Density-matrix bounds for HAsOH as As–O–H1 bends, (7e, 6o)

The model geometry is planar Cs, with these bond lengths in Å: As–O 1.80; O–H1 0.97; As–H2 1.53. Angles: H1–O–As 108°, H2–As–O 92°. Dihedral: H1–O–As–H2 180°. From there the angle As–O–H1 is set to θ = 90°, 105°, 120°, 135°, 150°, 165° and 180°, the two arms turning rigidly in the molecular plane. At each point H is the Coulomb Hamiltonian of 7 electrons in the 6 natural orbitals of a ²A″ CASSCF/cc-pVDZ solution, with 18 inner orbitals (14 a′, 4 a″) kept full. This finite model is defined by its integrals in double precision, and its lower bounds say nothing about the continuum.

Orbitals at 105° (Cs labels; main atomic weights):
1 (a″): O 2pπ
2 (a′): σ(O–H1); O 2p 66%, H1 1s 29%
3 (a′): σ(As–O); O 2p 69%, As 4p 25%
4 (a″): As 4pπ
5 (a′): σ*(As–O); As 4p 52%, O 2p 19%, non-valence 19%
6 (a′): σ*(O–H1); H1 1s 58%, O 2p 24%, non-valence 10%

E(θ) is H's lowest doublet eigenvalue, in millihartree (mEh) from −2310.173 hartree. The correlation energy will mean its depth below Φ, the high-spin determinant of these orbitals with most weight in that state. How do the lower bounds hold up along this path, and what do they prove about its shape?

Energy bounds are rounded outwards (lower ones down, upper ones up). The gaps and percentages that follow come from the printed numbers.

⟨H⟩ is linear in the one- and two-electron density matrices (the moments), so its minimum under conditions that every state obeys is a lower bound, here certified in interval arithmetic. The minimizing moments are called the optimum. With annihilators a, occupations n = a†a and their total N, ⟨B†B⟩ ≥ 0 for any linear combination B of monomials aa (D), a†a† (Q) or a†a (G). For aaa (T1) or a†aa (T2), the three-electron terms cancel in ⟨B†B + BB†⟩ ≥ 0. With S_z = S = 1/2, the sum rules are ⟨X(N↑ − 4)⟩ = ⟨X(N↓ − 3)⟩ = ⟨XS₊⟩ = 0 for X = 1 or a†a.

Full CI gives the trial state Ψ (²A″), which is numerically exact, so the gaps below are the lower bounds' own slack.
θ | natural occupations | weight of Φ | correlation energy | E ≤
90° | 1.99 1.97 1.97 1.01 0.03 0.03 | 0.97 | 66.9 | −57.397
105° | 1.99 1.98 1.97 1.01 0.03 0.02 | 0.97 | 64.7 | −64.641
120° | 1.99 1.98 1.97 1.01 0.03 0.02 | 0.97 | 62.7 | −61.817
135° | 1.99 1.98 1.97 1.01 0.03 0.02 | 0.97 | 60.7 | −52.423
150° | 1.99 1.98 1.97 1.01 0.03 0.02 | 0.97 | 58.2 | −40.016
165° | 1.99 1.98 1.98 1.00 0.02 0.02 | 0.98 | 54.9 | −28.588
180° | 2.00 1.98 1.98 1.00 0.02 0.02 | 0.98 | 51.0 | −22.129

Lower bounds, with each gap as a share of the correlation energy:
θ | DQ | DQG | DQG+T1 | DQG+T1+T2
90° | −310 (378%) | −59.75 (3.5%) | −58.365 (1.4%) | −57.595 (0.30%)
105° | −302 (367%) | −66.97 (3.6%) | −65.523 (1.4%) | −64.813 (0.27%)
120° | −288 (361%) | −64.13 (3.7%) | −62.635 (1.3%) | −61.970 (0.24%)
135° | −269 (357%) | −54.71 (3.8%) | −53.184 (1.3%) | −52.561 (0.23%)
150° | −248 (357%) | −42.29 (3.9%) | −40.718 (1.2%) | −40.143 (0.22%)
165° | −226.4 (360%) | −30.82 (4.1%) | −29.224 (1.2%) | −28.706 (0.21%)
180° | −210.5 (369%) | −24.120 (3.9%) | −22.711 (1.1%) | −22.233 (0.20%)
mean seconds | 0.1 | 0.2 | 0.3 | 2.1

Next is the DQG optimum, uncertified. An eigenvalue is the least value of a condition's mean square over B with coefficients of norm 1 (– if above −10⁻⁵).
θ | DQG gap | largest difference from Ψ's occupations | T1 eigenvalue | T2 eigenvalue | gap closed by T1
90° | 2.353 | 0.0024 | −0.0021 | −0.0031 | 59%
105° | 2.329 | 0.0023 | −0.0022 | −0.0032 | 62%
120° | 2.313 | 0.0020 | −0.0022 | −0.0032 | 65%
135° | 2.287 | 0.0019 | −0.0025 | −0.0035 | 67%
150° | 2.274 | 0.0019 | −0.0028 | −0.0039 | 69%
165° | 2.232 | 0.0017 | −0.0028 | −0.0042 | 72%
180° | 1.991 | 0.0018 | −0.0026 | −0.0042 | 71%

At 90°, where the DQG gap is largest in mEh, Ψ has the leading weights |222100⟩ 0.967, |220120⟩ 0.010, |202102⟩ 0.0084 (digits are occupations of that point's natural orbitals, in order). The DQG optimum violates T1, for example on orbitals 2 [σ(O–H1)], 3 [σ(As–O)], 5 [σ*(As–O)] and 6 [σ*(O–H1)]. Take B₁ = a₅↓a₂↓a₂↑ and B₂ = a₆↓a₃↓a₂↑ (braces are anticommutators).
rounded mean of | Ψ | DQG
{B₁†, B₁} = n₂↑n₂↓n₅↓ + (1−n₂↑)(1−n₂↓)(1−n₅↓) = 1 − n₂↑ − n₂↓ − n₅↓ + n₂↑n₂↓ + n₂↑n₅↓ + n₂↓n₅↓ | 0.0210 | 0.0219
{B₂†, B₂} = n₂↑n₃↓n₆↓ + (1−n₂↑)(1−n₃↓)(1−n₆↓) | 0.0049 | 0.0035
{B₁†, B₂} = [n₂↑ + (1−n₂↑)]a†₂↓a†₅↓a₆↓a₃↓ = a†₂↓a†₅↓a₆↓a₃↓ | −0.0098 | −0.0103
In the last column the cross term's size exceeds the Cauchy–Schwarz limit √(0.0219×0.0035) = 0.0088. For B = B₁ + 2B₂, ⟨B†B + BB†⟩ = 0.0219 + 4×0.0035 − 4×0.0103 = −0.0053, against 0.0014 in Ψ. Alone, this 2×2 block gives E ≥ −59.73, closing 0.8% of the gap.

That optimum also violates T2, for example on orbitals 2 [σ(O–H1)], 3 [σ(As–O)], 5 [σ*(As–O)] and 6 [σ*(O–H1)]. Take B₁ = a†₆↑a₅↓a₂↓ and B₂ = a†₆↑a₆↓a₃↓.
rounded mean of | Ψ | DQG
{B₁†, B₁} = n₂↓n₅↓(1−n₆↑) + (1−n₂↓)(1−n₅↓)n₆↑ = n₆↑ + n₂↓n₅↓ − n₂↓n₆↑ − n₅↓n₆↑ | 0.0211 | 0.0218
{B₂†, B₂} = n₃↓(1−n₆↑)n₆↓ + (1−n₃↓)n₆↑(1−n₆↓) | 0.0047 | 0.0033
{B₁†, B₂} = [(1−n₆↑) + n₆↑]a†₂↓a†₅↓a₆↓a₃↓ = a†₂↓a†₅↓a₆↓a₃↓ | −0.0098 | −0.0103
In the last column the cross term's size exceeds the Cauchy–Schwarz limit √(0.0218×0.0033) = 0.0085. For B = B₁ + 2B₂, ⟨B†B + BB†⟩ = 0.0218 + 4×0.0033 − 4×0.0103 = −0.0062, against 0.0007 in Ψ. Alone, this 2×2 block gives E ≥ −59.73, closing 0.8% of the gap.

At 105°, Ψ has the leading weights |222100⟩ 0.968, |220120⟩ 0.0098, |202102⟩ 0.0081. The DQG optimum violates T1, for example on orbitals 2 [σ(O–H1)], 3 [σ(As–O)], 5 [σ*(As–O)] and 6 [σ*(O–H1)]. Take B₁ = a₅↓a₂↓a₂↑ and B₂ = a₆↓a₃↓a₂↑.
rounded mean of | Ψ | DQG
{B₁†, B₁} = n₂↑n₂↓n₅↓ + (1−n₂↑)(1−n₂↓)(1−n₅↓) = 1 − n₂↑ − n₂↓ − n₅↓ + n₂↑n₂↓ + n₂↑n₅↓ + n₂↓n₅↓ | 0.0205 | 0.0213
{B₂†, B₂} = n₂↑n₃↓n₆↓ + (1−n₂↑)(1−n₃↓)(1−n₆↓) | 0.0044 | 0.0030
{B₁†, B₂} = [n₂↑ + (1−n₂↑)]a†₂↓a†₅↓a₆↓a₃↓ = a†₂↓a†₅↓a₆↓a₃↓ | 0.0092 | 0.0096
In the last column the cross term's size exceeds the Cauchy–Schwarz limit √(0.0213×0.0030) = 0.0080. For B = B₁ − 2B₂, ⟨B†B + BB†⟩ = 0.0213 + 4×0.0030 − 4×0.0096 = −0.0051, against 0.0013 in Ψ. Alone, this 2×2 block gains next to nothing.

That optimum also violates T2, for example on orbitals 2 [σ(O–H1)], 3 [σ(As–O)], 5 [σ*(As–O)] and 6 [σ*(O–H1)]. Take B₁ = a†₆↑a₅↓a₂↓ and B₂ = a†₆↑a₆↓a₃↓.
rounded mean of | Ψ | DQG
{B₁†, B₁} = n₂↓n₅↓(1−n₆↑) + (1−n₂↓)(1−n₅↓)n₆↑ = n₆↑ + n₂↓n₅↓ − n₂↓n₆↑ − n₅↓n₆↑ | 0.0205 | 0.0211
{B₂†, B₂} = n₃↓(1−n₆↑)n₆↓ + (1−n₃↓)n₆↑(1−n₆↓) | 0.0043 | 0.0029
{B₁†, B₂} = [(1−n₆↑) + n₆↑]a†₂↓a†₅↓a₆↓a₃↓ = a†₂↓a†₅↓a₆↓a₃↓ | 0.0092 | 0.0096
In the last column the cross term's size exceeds the Cauchy–Schwarz limit √(0.0211×0.0029) = 0.0078. For B = B₁ − 2B₂, ⟨B†B + BB†⟩ = 0.0211 + 4×0.0029 − 4×0.0096 = −0.0057, against 0.0009 in Ψ. Alone, this 2×2 block gains next to nothing.

At 180°, Ψ has the leading weights |222100⟩ 0.979, |211111⟩ 0.0062, |220120⟩ 0.0050. The DQG optimum violates T2, for example on orbitals 2 [σ(O–H1)], 3 [σ(As–O, O–H1)], 5 [σ*(As–O, O–H1)] and 6 [partly outer]. Take B₁ = a†₆↑a₆↓a₃↑ and B₂ = a†₅↓a₆↓a₂↓.
rounded mean of | Ψ | DQG
{B₁†, B₁} = n₃↑(1−n₆↑)n₆↓ + (1−n₃↑)n₆↑(1−n₆↓) = n₆↑ − n₃↑n₆↑ + n₃↑n₆↓ − n₆↑n₆↓ | 0.0028 | 0.0021
{B₂†, B₂} = n₂↓(1−n₅↓)n₆↓ + (1−n₂↓)n₅↓(1−n₆↓) | 0.0010 | −0.0002
{B₁†, B₂} = −[n₆↓ + (1−n₆↓)]a†₃↑a†₅↓a₆↑a₂↓ = −a†₃↑a†₅↓a₆↑a₂↓ | −0.0009 | −0.0024
The last column's −0.0002 for B₂ is already impossible, and the cross term makes it worse. For B = B₁ + B₂, ⟨B†B + BB†⟩ = 0.0021 − 0.0002 − 2×0.0024 = −0.0029, against 0.0020 in Ψ. Alone, this 2×2 block, the better of two tried, gives E ≥ −23.991, closing 6.5% of the gap.

One point's lower bound and another's upper bound enclose E(180°) − E(105°), which the trial energies put at 42.512.
conditions | at least | at most | width over that
DQG | −24.120 − (−64.641) = 40.521 | −22.129 − (−66.97) = 44.841 | 10%
DQG+T1 | −22.711 − (−64.641) = 41.93 | −22.129 − (−65.523) = 43.394 | 3.4%
DQG+T1+T2 | −22.233 − (−64.641) = 42.408 | −22.129 − (−64.813) = 42.684 | 0.65%
DQG proves that 105° is the lowest of these points in this orbital space, whereas DQ cannot rule out 90°, 120°, 135°, 150°, 165° or 180°.